Twelve impenetrable particles of unequal masses

Point particles of masses 1, 6, 1, 3, 6, 3, 3, 6, 4, 1, 3 and 3 keep that order in a hard box of length 1. H = −Σ(1/mᵢ)∂ᵢ², and ψ vanishes at every contact, so this is a billiard in a 12-simplex. Bound its ground energy E, in units of π².

Bounds are rounded outwards (lower ones down, upper ones up). Percentages come from the printed bounds.

Equal masses m are free fermions with E = 650/m, and adding mass lowers E, so 325/3 ≤ E ≤ 650.

Let s₀, …, s₁₂ be the gaps. Their product φ is positive, and its local energy Hφ/φ, whose minimum is a lower bound (Barta), is 2/(s₀s₁) + 1/(3s₁s₂) + 2/(s₂s₃) + 2/(3s₃s₄) + 1/(3s₄s₅) + 2/(3s₅s₆) + 2/(3s₆s₇) + 1/(3s₇s₈) + 1/(2s₈s₉) + 2/(s₉s₁₀) + 2/(3s₁₀s₁₁) + 2/(3s₁₁s₁₂). Apply AM–GM with the weights (8, 1, 7, 3, 3, 4, 4, 3, 3, 7, 3, 5)/51. The resulting monomial is least at s = (8, 9, 8, 10, 6, 7, 8, 7, 6, 10, 10, 8, 5)/102, so π²E ≥ 8×51³/(5⁵·6¹³·7²⁸·8⁴⁰·9¹⁵·10³⁰·12¹¹·15⁵·18⁶)^(1/51), or E ≥ 168.9.

Dropping the kinetic energy of every (k + 1)-th particle turns it into a wall that may stand anywhere. A block between walls costs e/length², and by Hölder the blocks together cost at least (Σ∛e)³. Unequal blocks are triangles and tetrahedra, certified by finite elements. Their e and all cube roots are rounded down.

k | frozen particles | blocks' masses and e | cost
1 | 1, 3, 5, 7, 9, 11 | (6) 1/6; (3) 1/3; (3) 1/3; (6) 1/6; (1) 1; (3) 1/3 | (0.550 + 0.693 + 0.693 + 0.550 + 1 + 0.693)³ ≥ 72.98
1 | 2, 4, 6, 8, 10, 12 | (1) 1; (1) 1; (6) 1/6; (3) 1/3; (4) 1/4; (3) 1/3 | (1 + 1 + 0.550 + 0.693 + 0.629 + 0.693)³ ≥ 95.13
2 | 1, 4, 7, 10 | (6, 1) 2.475; (6, 3) 1.214; (6, 4) 1.031; (3, 3) 5/3 | (1.352 + 1.066 + 1.010 + 1.185)³ ≥ 98.16
2 | 2, 5, 8, 11 | (1) 1; (1, 3) 3.111; (3, 3) 5/3; (4, 1) 2.812; (3) 1/3 | (1 + 1.459 + 1.185 + 1.411 + 0.693)³ ≥ 189.9
2 | 3, 6, 9, 12 | (1, 6) 2.475; (3, 6) 1.214; (3, 6) 1.214; (1, 3) 3.111 | (1.352 + 1.066 + 1.066 + 1.459)³ ≥ 120.7
3 | 1, 5, 9 | (6, 1, 3) 5.925; (3, 3, 6) 3.752; (1, 3, 3) 7.330 | (1.809 + 1.553 + 1.942)³ ≥ 149.2
3 | 2, 6, 10 | (1) 1; (1, 3, 6) 6.090; (3, 6, 4) 3.506; (3, 3) 5/3 | (1 + 1.826 + 1.519 + 1.185)³ ≥ 169.1
3 | 3, 7, 11 | (1, 6) 2.475; (3, 6, 3) 3.907; (6, 4, 1) 5.678; (3) 1/3 | (1.352 + 1.575 + 1.784 + 0.693)³ ≥ 157.8
3 | 4, 8, 12 | (1, 6, 1) 9.806; (6, 3, 3) 3.752; (4, 1, 3) 6.515 | (2.140 + 1.553 + 1.867)³ ≥ 171.8

Each particle moves in k of its k + 1 rows, so E ≥ 72.98 + 95.13 ≥ 168.1, E ≥ (98.16 + 189.9 + 120.7)/2 ≥ 204.3 and E ≥ (149.2 + 169.1 + 157.8 + 171.8)/3 ≥ 215.9. From above, try Πsᵃ, with a power a for each gap.

gap | adjacent Σ1/m | a | Σ(1/m)/(2a − 1) | mean s
s₀ | 1 | 3/2 | 1/2 | 4/52 = 0.077
s₁ | 1 + 1/6 = 7/6 | 7/4 | 7/15 | 4.5/52 = 0.087
s₂ | 1/6 + 1 = 7/6 | 7/4 | 7/15 | 4.5/52 = 0.087
s₃ | 1 + 1/3 = 4/3 | 7/4 | 8/15 | 4.5/52 = 0.087
s₄ | 1/3 + 1/6 = 1/2 | 5/4 | 1/3 | 3.5/52 = 0.067
s₅ | 1/6 + 1/3 = 1/2 | 5/4 | 1/3 | 3.5/52 = 0.067
s₆ | 1/3 + 1/3 = 2/3 | 3/2 | 1/3 | 4/52 = 0.077
s₇ | 1/3 + 1/6 = 1/2 | 5/4 | 1/3 | 3.5/52 = 0.067
s₈ | 1/6 + 1/4 = 5/12 | 5/4 | 5/18 | 3.5/52 = 0.067
s₉ | 1/4 + 1 = 5/4 | 7/4 | 1/2 | 4.5/52 = 0.087
s₁₀ | 1 + 1/3 = 4/3 | 7/4 | 8/15 | 4.5/52 = 0.087
s₁₁ | 1/3 + 1/3 = 2/3 | 3/2 | 1/3 | 4/52 = 0.077
s₁₂ | 1/3 | 5/4 | 2/9 | 3.5/52 = 0.067

With Σ(2a + 1) = 52 and the fourth column's sum, Dirichlet's integral gives π²E ≤ 51×50×(31/6)/4. A polynomial factor improves on it:

degree | terms | E ≤ | excess over 215.9 | time
0 | 1 | 333.8 | 55% | 9 ms
1 | 13 | 329.0 | 52% | 10 ms
2 | 91 | 302.5 | 40% | 30 ms
3 | 455 | 295.4 | 37% | 0.9 s

So 215.9 ≤ E ≤ 295.4, where the lower bound is that of k = 3. The last trial state has the mean gaps (0.082, 0.088, 0.088, 0.092, 0.067, 0.067, 0.073, 0.066, 0.063, 0.090, 0.091, 0.074, 0.059).